Branching on symmetry in a 2-RDM bound: 5 electrons in 5 orbitals of the radical cation of thiozone with its S1–S2 and S2–S3 bonds stretched to 4.25 Å

S₃⁺, the radical cation of thiozone (SMILES S=S=S, with its heavy atoms numbered from the left), with its S1–S2 and S2–S3 bonds stretched from 1.93 to 4.25 Å. It lies in the yz plane. We keep 5 electrons in 5 localized ROHF/cc-pVDZ orbitals of the doublet, and freeze the other 42. Filled in the mean field: 1 = p(S1), 2 = p′(S1). Half filled: 3 = p(S3). Empty: 4 = px(S1), 5 = p(S2).

H = Σ h_pq E_pq + ½ Σ (pq|rs)(E_pq E_rs − δ_qr E_ps), where E_pq = a_p†a_q + b_p†b_q, and a and b annihilate up and down electrons. Our bounds are for this finite model, defined by these rounded integrals, with h_pq = h_qp, (pq|rs) = (qp|rs) = (rs|pq) and all others zero. All energies are in millihartree.
h11 = −1844, h22 = −1845, h33 = −1080, h44 = −1848, h55 = −856, h12 = −2, h15 = −58, h25 = 22
(11|11) = 469, (11|22) = 419, (11|33) = 72, (11|44) = 420, (11|55) = 134, (22|22) = 474, (22|33) = 71, (22|44) = 423, (22|55) = 128, (33|33) = 510, (33|44) = 70, (33|55) = 121, (44|44) = 477, (44|55) = 127, (55|55) = 475
(12|12) = 26, (14|14) = 26, (15|15) = 3, (24|24) = 26, (25|25) = 1
(11|12) = 1, (11|15) = 23, (11|25) = −7, (22|12) = 1, (22|15) = 20, (22|25) = −9, (33|15) = −3, (33|25) = 1, (33|35) = 2, (44|12) = 1, (44|15) = 20, (44|25) = −7, (55|12) = −3, (55|15) = −20, (55|25) = 7, (55|35) = −1
(12|25) = 2, (14|45) = 2, (15|25) = −1, (24|45) = −1

We want a narrow window on the energy E of the lowest doublet. Does symmetry help more than further positivity conditions? The variational 2-RDM (two-electron reduced density matrix) lower bound, or bootstrap, is a semidefinite program. Its unknowns are the one- and two-body moments (expectation values), and it minimizes ⟨H⟩ under conditions that the true state meets. The moments that it finds, the minimizer, need not be those of any state. They can be taken real, and averaged over spin rotations and the changes of orbitals' signs that leave H unchanged. For an open shell, averaging over rotations makes the program smaller but the bound weaker. We start with the sum rules ⟨N⟩ = 5, ⟨E_pq N⟩ = 5⟨E_pq⟩ and ⟨S²⟩ = ¾, and with ⟨O†O⟩ ≥ 0 for every O that removes two electrons (the P condition), adds two (Q) or moves one (G). Our plan from the start is to branch on a symmetry. In the first step we compare that with some cheap conditions, and then we set a target for the gap. At each later step we try further conditions, going on to larger ones, up to a limit, if none gains much. We shortlist them by their results, and from that list keep the cheapest that meets the target, or else the cheapest that gains at least half as much as the best.

For orbital 1, say, α1 = a1†a1, β1 = b1†b1, n1 = E11, m1 = 2 − n1, q1 = n1 − 1, S1 is its spin, and z1, s1 and d1 project on zero, single and double occupation. A configuration lists the number of electrons in each orbital. The upper bound comes from a trial state, here the lowest doublet eigenvector, at −5684.314. Its main configurations, with their weights rounded down, are 21110 97.4%, 12110 2.4%, 11111 0.07%. Numbers are computed in floating point unless they are called proved. Proved bounds are rounded outwards. Unproved energies and gains can be off by 1 in their last digit, as we round them so that they add up. Working uses the printed numbers, an expectation value given without working uses the unrounded moments, and a 0 may be a small number rounded.

Step 1. P, Q and G give −5687.741, which leaves a gap of 3.427. We show a few of the moments, rounded, in units of 10⁻⁴. We mostly pick ones that differ a lot from the trial state's, or that a test below depends on.
moment | meaning | trial state | minimizer
m1 | holes in p(S1) | 255 | 2542
n5 | electrons in p(S2) | 9 | 753
q3 | excess electrons in p(S3) | 0 | 713
s3 | p(S3) singly occupied | 10000 | 9287
q3n5 | excess electrons in p(S3) times electrons in p(S2) | 0 | −617
E21 | an electron from p(S1) to p′(S1) | −1549 | −1114
E51 | an electron from p(S1) to p(S2) | −104 | −45
Against the trial state, the minimizer changes the terms of H that move no electrons by −1.93. Among the others, it saves most on moving an electron from p(S1) to p(S2) (−1.19).

To find the numbered tests, we scan thousands of simple inequalities at the minimizer, and pick a few that it breaks, favouring short ones with a large estimated gain.

(1) X = q3 + n5, the electrons in p(S3) and p(S2) less 1, takes integer values, so X² ≥ X.
⟨X⟩ = ⟨q3 + n5⟩ = 713 + 753 = 1466
⟨X²⟩ = ⟨1 + n5 − s3 + 2 d5 + 2 q3n5⟩ = 10000 + 753 − 9287 + 2(2) + 2(−617) = 236
⟨½X(X − 1)⟩ = ½(236) − ½(1466) = −615, which is impossible. The trial state gives 0.2.

Erdahl's T1 condition is ⟨O†O + OO†⟩ ≥ 0 for any sum O of products of three annihilators. The three-body terms cancel. T2 is like T1, but for products of a creator followed by two annihilators. Three sets in braces give the orbitals for each of O's three factors. We can ask that a few orbitals have a positive reduced density matrix, with only the electron numbers and spins that the other orbitals can complete. Its higher moments are new unknowns, shared with any other condition on those orbitals.
A condition's cost is its number of Lagrange multipliers: one for an equation or inequality, and r(r + 1)/2 for each spin block with r rows, which makes 1000 for P, Q and G. Its least eigenvalue is that of its matrix at the current minimizer, in the moments' units, with a row for each distinct product of operators. Its gain is the rise in the bound when we add it and solve again. A density matrix has a row for each allowed state. Higher moments are chosen to make the least eigenvalue as large as possible, even where kept conditions share them.
To search for good orbitals for a type of condition, we estimate the gains of many choices, solve with up to three of the most promising, and list the best. Other candidates may just take the orbitals of a numbered test. In all we solve with 6 conditions, and list 5.
condition | cost | least eigenvalue | gain
T2 on {1,2}†{3}{3} | 3 | −415 | 0.396
(1) for every choice of orbitals | 10 | – | 3.404
density matrix of {3,5} | 15 | −77 | 3.407
T1 on {1,3}{1,3}{3,5} | 22 | −310 | 3.412
density matrices of {1,2,3} and {1,3,5} | 206 | −26 | 3.415

Now consider symmetry. Every term of H changes the number of electrons in {4} by an even amount, so an eigenstate can be taken to have a definite parity there, which is that of the number of singly occupied orbitals.
{4} is odd in the trial state, which requires −1 + s4 = 0. The minimizer has ⟨−1 + s4⟩ = −10000 + 9554 = −446, which shows that it mixes in the other parity.

We can add the density matrix of such a set with both parities, or branch: solve once with only its even states and once with only its odd ones, and take the lower of the two bounds.
orbitals | both parities | even | odd | gain
{4} | −5687.741 | −5678.235 | −5686.353 | 1.388
As planned, we branch on {4}, which gains less than the best of the conditions above, even though we put a low cap on their cost. Adding all of T1 instead would gain 3.425 at a cost of 875. The even branch is already above the trial state, so only the odd one needs more work, and its gap is 2.039. We set a target of 0.4. From now on, a density matrix keeps only the states that can occur in that branch.

Step 2.
moment | meaning | trial state | minimizer
m1 | holes in p(S1) | 255 | 3914
m1q2 | holes in p(S1) times excess electrons in p′(S1) | 247 | 3095
q3n5 | excess electrons in p(S3) times electrons in p(S2) | 0 | −581
S3·S4 | spin correlation of p(S3) and px(S1) | −4998 | −5832
E51 | an electron from p(S1) to p(S2) | −104 | −158

(2) X = m1 + q3 + n5 − q2 takes integer values, so X² ≥ X.
⟨X⟩ = ⟨m1 + q3 + n5 − q2⟩ = 3914 + 665 + 751 − 2497 = 2833
⟨X²⟩ = ⟨2 + m1 + n5 + 2 z1 − s2 − s3 + 2 d5 − 2 m1q2 + 2 m1q3 + 2 m1n5 − 2 q2q3 − 2 q2n5 + 2 q3n5⟩ = 20000 + 3914 + 751 + 2(17) − 7494 − 9335 + 2(6) − 2(3095) + 2(104) + 2(749) − 2(21) − 2(568) + 2(−581) = 1058
⟨½X(X − 1)⟩ = ½(1058) − ½(2833) = −887.5, which is impossible. The trial state gives 10.

(3) X = α3 + β3 + α5 + β5 − β2 takes integer values, so X(X − 1) ≥ 0.
⟨½X(X − 1)⟩ = ⟨β2 − β2α3 − β2β3 − β2α5 − β2β5 + α3β3 + α3α5 + β3α5 + α3β5 + β3β5 + α5β5⟩ = 6249 − 4564 − 2027 − 360 − 300 + 665 + 7 + 78 + 78 + 7 + 6 = −161, which is impossible. The trial state gives 5.5.

(4) Let T = S3 + S5, the spin of p(S3) and p(S2), and R = S − T. They must couple to spin ½, so T·S = ½(S² + T² − R²) is 0 if T² = 0, and otherwise has these ranges: T² = ¾, −¼ to ¾; T² = 2, −½ to 1. So 1 + 2 T² + 10 T·S ≥ 0.
⟨T²⟩ = ⟨¾ s3 + ¾ s5 + 2 S3·S5⟩ = ¾(9335) + ¾(740) + 2(−108) ≈ 7340
⟨T·R⟩ = ⟨S1·S3 + S2·S3 + S3·S4 + S1·S5 + S2·S5 + S4·S5⟩ = −252 + (−3806) + (−5832) + (−408) + (−91) + (−551) = −10940
With T·S = T² + T·R, ⟨1 + 2 T² + 10 T·S⟩ = ⟨1 + 12 T² + 10 T·R⟩ = 10000 + 12(7340) + 10(−10940) = −11320, which is impossible. The trial state gives 20.2.

Braces limit O to some orbitals. Doublet or quartet limits O to that spin.
We solve with 17 conditions, and list 11.
condition | cost | least eigenvalue | gain
(4) alone | 1 | – | 1.312
T1 on {3}{3}{5} | 1 | −291 | 2.034
(2) alone | 1 | – | 1.861
(4) for every choice of orbitals | 10 | – | 1.312
T2 on {1,2}†{3}{4} | 13 | −309 | 0.000
(3) for every choice of orbitals | 30 | – | 1.356
(2) for every choice of orbitals | 30 | – | 1.861
quartet T2 on {1,4,5} | 45 | −31 | 0.001
density matrix of {1,2,4,5} | 171 | −83 | 2.039
density matrices of {1,2,3} and {1,3,5} | 182 | −48 | 2.038
T1 on {1,2,3,5} | 220 | −295 | 2.039
We keep T1 on {3}{3}{5}, and the gap falls to 0.005.

T2′ extends T2 by letting each of its two squares add its own single annihilators, on any of the same orbitals, to O.
That meets the target. Without branching, the same addition and the density matrix of {4} with both parities would leave 0.020. For comparison, the odd branch would leave 0.000 with all of T1 at a cost of 875, or 0.064 with all of T2′ at a cost of 10455.

For the member of the multiplet with Sz = S, which S₊ annihilates, instead of the average over rotations, P, Q and G alone would cost 2795 and leave an energy gap of 1.152.

For the conditions that we kept, the Lagrange multipliers write H as a constant plus terms with nonnegative expectation values (a sum-of-squares certificate, too long to print). Rounding them and the trial state, checking in exact arithmetic and rounding the result outwards proves that the even branch is at least −5678.236, and that −5684.320 ≤ E ≤ −5684.314.
Evaluating the certificate in the trial state shows where the remaining gap is, rounded so as to add up: 0.001 in Q and 0.004 in G. The other conditions have under 0.001 each.